Casimir bounds for spins 1 on a polyhedron of 4 triangles, 2 quadrilaterals and 1 hexagon

All 8 sites have spin s = 1. H = Σ J Sᵢ·Sⱼ over 13 bonds:
J = 4 on 1–2, 2–3, 2–4, 5–7, 6–7, 7–8
J = 1 on 1–4, 1–8, 3–4, 3–6, 4–5, 5–6, 5–8
Bound E₀, the lowest of its 6561 energies, by splitting H into solvable pieces.

Bounds are rounded outwards (lower ones down, upper ones up). Gaps, the slack and its shares come from the printed numbers.

If H is a sum of pieces, E₀ is at least the sum of their lowest eigenvalues. S(A) sums the spins on the sites A, so S(A)² = Σ s(s+1) + 2Σ Sᵢ·Sⱼ. Two such spins of sizes a and b, coupled to c (written a ⊗ b → c), have S(A)·S(B) = [c(c+1) − a(a+1) − b(b+1)]/2. Images are under the 4 symmetries generated by (1 3)(6 8) and (1 6)(2 7)(3 8)(4 5).

Minimizing each bond, E₀ ≥ −6×4×1×(1 + 1) − 7×1×(1 + 1) = −62. That would need S₄·S(1,2,3,5) = −4×2 = −8, below its minimum −5.

A star is a site with some of its neighbours. A linear program shares the couplings among stars:
  0.5 S₄·S(1,2,3,5) ≥ −0.5×1×(4 + 1) = −2.5; likewise S₅·S(4,6,7,8)
  0.5 S₁·S(2,4,8) ≥ −0.5×1×(3 + 1) = −2; likewise S₃·S(2,4,6), S₆·S(3,5,7) and S₈·S(1,5,7)
  3.5 S₂·S(1,3,4) ≥ −3.5×1×(3 + 1) = −14; likewise S₇·S(5,6,8)
Pairs in several pieces get their full J: 3.5 + 0.5 = 4 on 1–2, 2–4; 2×0.5 = 1 on 1–4, 1–8, 4–5 (and pairs equivalent by symmetry). So E₀ ≥ −2×2.5 − 4×2 − 2×14 = −41. No weights do better: ⟨Sᵢ·Sⱼ⟩ = −1 on 1–2, 1–4, 2–3, 3–4, 4–5, 5–6, 5–8, 6–7, 7–8; −2 on 1–8, 2–4, 3–6, 5–7 obeys all such inequalities at this energy. But it makes S(1,2,4)² = 6 + 2×(−2×1 − 2) = −2, below its minimum 0.

Adding triangles:
  2 S₂·S(1,3,4) ≥ −2×1×(3 + 1) = −8; likewise S₇·S(5,6,8)
  0.5 S₁·S(2,8) ≥ −0.5×1×(2 + 1) = −1.5; likewise S₃·S(2,6), S₆·S(3,7) and S₈·S(1,7)
  0.5 S(1,2,4)² ≥ 0; likewise S(2,3,4)², S(5,6,7)² and S(5,7,8)²
  0.5 S₂·S(1,3) ≥ −0.5×1×(2 + 1) = −1.5; likewise S₇·S(6,8)
  S₄·S₅ ≥ −1×(1 + 1) = −2
Pairs in several pieces get their full J: 2 + 1 + 2×0.5 = 4 on 1–2; 2×0.5 = 1 on 1–8; 2 + 2×1 = 4 on 2–4 (and pairs equivalent by symmetry). Subtract the squares' s(s+1) terms, 6×2 = 12. So E₀ ≥ −2×8 − 4×1.5 − 2×1.5 − 2 − 12 = −39. Bicliques such as S(1,3)·S(2,4) gain nothing.

S(A)², S(B)² and S(A)·S(B) commute, so mixed pieces are solvable too, bonded or not:
  3.5 S₂·S(1,3,4) + 0.5 S(1,3,4)² is least at 1 ⊗ 3 → 2: 3.5×(−4) + 0.5×12 = −8 [2 images]
  0.5 S₁·S(2,8) ≥ −0.5×1×(2 + 1) = −1.5; likewise S₃·S(2,6), S₆·S(3,7) and S₈·S(1,7)
  0.5 S₄·S(2,5) ≥ −0.5×1×(2 + 1) = −1.5; likewise S₅·S(4,7)
  −S₁·S₃ ≥ −1×1 = −1; likewise S₆·S₈
Pairs in several pieces get their full J: 3.5 + 0.5 = 4 on 1–2, 2–4; 1 − 1 = 0 on 1–3; 2×0.5 = 1 on 1–8, 4–5 (and pairs equivalent by symmetry). Subtract the squares' s(s+1) terms, 3×2 = 6. So E₀ ≥ −2×8 − 4×1.5 − 2×1.5 − 2×1 − 6 = −33.

Any state's mean energy bounds E₀ from above. A collinear state with 2, 5, 6, 8 down frustrates 1–4, 3–4, 5–6, 5–8 and gives −6×4 − 3×1 + 4×1 = −23. In a coupled state Sᵢ acts as gᵢS(A) (projection theorem), with g = 1 at first. Joining A to B adds the energy K times the product S(A)·S(B), where K = Σ J gᵢgⱼ over the bonds between them:
  Align S(1,3,4) to 3: g = 1/3, inner bonds 2×1×1 = 2.
  Align S(5,6,8) to 3: g = 1/3, inner bonds 2×1×1 = 2.
  S(1,3,4) with S₂, 3 ⊗ 1 → 2: product (6 − 12 − 2)/2 = −4, K = 3×4×(1/3) = 4, energy −16; g scales by (12 − 4)/6 = 4/3 and −1/3.
  S(1,2,3,4) with S₇, 2 ⊗ 1 → 3: product (12 − 6 − 2)/2 = 2, K = 0, energy 0; g scales by (6 + 2)/12 = 2/3 and 1/3.
  S(1,2,3,4,7) with S(5,6,8), 3 ⊗ 3 → 0: product (0 − 12 − 12)/2 = −12, K = 3×1×(8/27)×(1/3) + 3×4×(1/3)×(1/3) = 44/27, energy −176/9.
So E₀ ≤ 2×2 − 16 − 176/9 = −284/9, with S = 0.

method | certified E₀ | relative gap to −32.020
13 bonds | ≥ −62.000 | 94%
+ 46 stars | ≥ −41.000 | 28%
+ 4 triangles | ≥ −39.000 | 22%
+ 4 bicliques | ≥ −39.000 | 22%
10 pieces as above | ≥ −33.000 | 3.1%
SDP, ⟨O†O⟩ ≥ 0 for O linear in the spins (11 moments, <0.1 s) | ≥ −46.001 | 44%
SDP, O quadratic (135 moments, <0.1 s) | ≥ −32.225 | 0.64%
collinear | ≤ −23.000 | 28%
coupled | ≤ −31.555 | 1.5%
diagonalization (blocks ≤ 280, <0.1 s) | −32.021 to −32.020 | 0

Uncertified ⟨Sᵢ·Sⱼ⟩, averaged over images, in the ground state (coupled state in brackets): −1.317 (−1.333) on 1–2, 0.881 (1.000) on 1–4, −1.398 (−1.185) on 1–8, −1.271 (−1.333) on 2–4, −1.506 (−1.185) on 4–5. The last split's slack, −32.02 + 33 = 0.98, divides among its pieces by how far their means in that state (from unrounded correlations) exceed their minima:
piece | mean | minimum | share with images
0.5 S₁·S(2,8) | −1.358 | −1.5 | 58%
0.5 S₄·S(2,5) | −1.389 | −1.5 | 23%
3.5 S₂·S(1,3,4) + 0.5 S(1,3,4)² | −7.945 | −8 | 11%
−S₁·S₃ | −0.961 | −1 | 8%

Diagonalization finds S = 0 for the ground state. It puts other total spins, led by 1, above −31.349, so at least 0.671 higher.